Freezing one spin at a time: a lower bound for a 16-site piece of the square lattice in the attractive Hubbard model

The sites, with one orbital each, lie on a square grid:

 1   2
 3   4   5   6   7
     8       9  10
11  12  13  14
        15  16

The 19 nearest-neighbour bonds are 1–2, 3–4–5–6–7, 9–10, 11–12–13–14, 15–16, 1–3, 2–4, 4–8, 6–9, 7–10, 8–12, 9–14, 13–15 and 14–16. The Hamiltonian is H = −Σ tᵢⱼhᵢⱼ + U Σ nᵢ↑nᵢ↓, where hᵢⱼ = Σσ (c†ᵢσ cⱼσ + h.c.) hops along a bond. The hopping tᵢⱼ is 0.3 on the diagonals 1–4, 2–3, 2–5, 3–8, 5–8, 5–9, 6–10, 7–9, 8–11, 8–13, 9–13, 10–14, 12–15, 13–16 and 14–15, and 1 on the other bonds, with U = −2.

We bound E₀, the lowest energy of this finite lattice model with 16 electrons, from below using only 16×16 matrices.

Bounds are rounded outwards (lower ones down, upper ones up), unless marked “about”. Gaps and percentages come from the printed numbers.

The one-electron levels are −3.1261, −2.6354, −2.3116, −1.4653, −0.7164, −0.1973, −0.0345, 0.1876, 0.3020, 0.7482, 0.9236, 1.1512, 1.4243, 1.8091, 1.9033 and 2.0371, so 16 free electrons close a shell below a gap of 0.1144. Minimizing the one-body part and the interaction separately gives about −36.60. From above, the best determinant found gives −29.164 and a matrix-product state of bond dimension 200 gives E₀ ≤ −30.089, a correlation energy of 0.925.

Every multiplet has a state with eight electrons of each spin. Write H = H↑ + H↓, where H↑ has the up spins' one-body terms and half of the interaction. The down electrons don't move in H↑ (a Falicov–Kimball model), so its minimum is found by freezing them on eight sites, lowering those by 1, and filling the lowest eight levels. H↓ has the same minimum. There are 12,870 patterns, and all were bounded in interval arithmetic in 0.9 s. These are the lowest eight and the highest two. A bond is cut if just one of its ends holds a frozen electron.

frozen on | equivalent patterns | nearest-neighbour bonds cut | moving electrons there | energy ≥
{1, 5, 7, 8, 9, 11, 13, 16} | 1 | 17 | 5.80 | −15.4870
{1, 4, 5, 7, 9, 11, 13, 16} | 1 | 17 | 5.74 | −15.4338
{2, 3, 5, 7, 9, 11, 13, 16} | 1 | 17 | 5.85 | −15.4206
{2, 5, 7, 8, 9, 11, 13, 16} | 1 | 17 | 5.75 | −15.4063
{1, 5, 7, 8, 11, 13, 14, 16} | 1 | 13 | 5.63 | −15.4041
{1, 4, 6, 7, 9, 11, 13, 16} | 1 | 16 | 5.70 | −15.3972
{5, 7, 8, 9, 11, 12, 13, 16} | 1 | 12 | 5.62 | −15.3935
{2, 3, 5, 7, 8, 11, 14, 15} | 1 | 16 | 5.84 | −15.3913
{3, 4, 7, 9, 10, 13, 14, 15} | 1 | 9 | 4.81 | −14.5800
{3, 7, 9, 10, 12, 13, 14, 15} | 1 | 8 | 4.80 | −14.5682

With {1, 5, 7, 8, 9, 11, 13, 16} frozen, the filled levels are −3.669, −3.042, −2.868, −2.075, −1.462, −0.928, −0.831 and −0.612, and the next is 0.165. Before rounding, the filled levels add up to the table's first energy, so E₀ ≥ 2×(−15.4870) = −30.9740. That closes 86% of the distance from −36.60 to the upper bound and leaves 96% of the correlation energy.

Nothing yet makes the frozen and the moving electrons share one density, as the two spins do at Sᶻ = 0 in any multiplet. Adding Σ wᵢ(nᵢ↑ − nᵢ↓) to H↑ and subtracting it from H↓ leaves H unchanged, and keeps the halves mirror images. A moving electron now pays wᵢ and a frozen one −wᵢ. The table gives densities per spin and site for the pattern above, each rounded on its own, and tuned values of w, with w₁ = 0.

site | frozen | moving | trial state | w
1 | 1 | 0.60 | 0.55 | 0
2 | 0 | 0.21 | 0.28 | 0.05
3 | 0 | 0.23 | 0.26 | 0.08
4 | 0 | 0.33 | 0.46 | 0.02
5 | 1 | 0.72 | 0.56 | 0.07
6 | 0 | 0.29 | 0.48 | 0.08
7 | 1 | 0.76 | 0.59 | −0.01
8 | 1 | 0.71 | 0.50 | 0
9 | 1 | 0.68 | 0.48 | −0.06
10 | 0 | 0.25 | 0.42 | 0.07
11 | 1 | 0.84 | 0.81 | 0.01
12 | 0 | 0.33 | 0.44 | −0.02
13 | 1 | 0.71 | 0.56 | −0.12
14 | 0 | 0.30 | 0.49 | −0.07
15 | 0 | 0.26 | 0.44 | −0.03
16 | 1 | 0.78 | 0.66 | −0.02

lowest patterns now | bonds cut | filled levels' sum ≥ | Σw over the pattern | energy ≥
{2, 3, 4, 6, 10, 12, 14, 15} | 17 | −15.2328 | 0.18 | −15.4128
{2, 3, 5, 6, 10, 12, 14, 15} | 17 | −15.1828 | 0.23 | −15.4128
{2, 3, 6, 8, 10, 11, 14, 15} | 17 | −15.2217 | 0.19 | −15.4117
{2, 3, 5, 7, 8, 11, 14, 15} | 16 | −15.3113 | 0.1 | −15.4113
{2, 3, 5, 6, 7, 8, 9, 11} | 11 | −15.1905 | 0.22 | −15.4105
{1, 5, 7, 8, 9, 11, 13, 16} | 17 | −15.5393 | −0.13 | −15.4093

So E₀ ≥ 2×(−15.4128) = −30.8256, and the gap shrinks by 17%, to 80% of the correlation energy. For other U and electron numbers N the same steps give:

U | N | a lowest pattern at w = 0 | bonds cut | E₀ ≥ | with tuned w | E₀ ≤ (determinant)
−4 | 16 | {1, 5, 7, 8, 9, 11, 13, 16} | 17 | −43.429 | −43.279 | −40.191
0.5 | 16 | {2, 3, 4, 6, 10, 12, 14, 15} | 17 | −18.935 | −18.805 | −18.562
2 | 16 | {2, 3, 4, 6, 10, 12, 14, 15} | 17 | −14.974 | −14.830 | −13.023
4 | 16 | {2, 3, 4, 6, 10, 12, 14, 15} | 17 | −11.429 | −11.288 | −8.393
8 | 16 | {2, 3, 5, 7, 8, 9, 13, 16} | 18 | −7.507 | −7.419 | −4.599
16 | 16 | {2, 3, 5, 7, 8, 9, 13, 16} | 18 | −4.287 | −4.260 | −2.355
−2 | 10 | {1, 5, 10, 12, 14} | 12 | −25.081 | −24.756 | −23.875
−2 | 12 | {1, 5, 7, 12, 14, 15} | 14 | −27.400 | −27.067 | −25.805
−2 | 14 | {1, 4, 6, 10, 12, 14, 15} | 19 | −29.348 | −29.095 | −27.505
−2 | 18 | {2, 3, 5, 7, 8, 9, 11, 13, 16} | 19 | −32.464 | −32.094 | −30.598
−2 | 20 | {2, 3, 5, 6, 8, 10, 11, 14, 15, 16} | 15 | −33.160 | −32.858 | −31.533
−2 | 22 | {2, 3, 5, 7, 8, 9, 10, 11, 13, 15, 16} | 15 | −33.744 | −33.438 | −32.289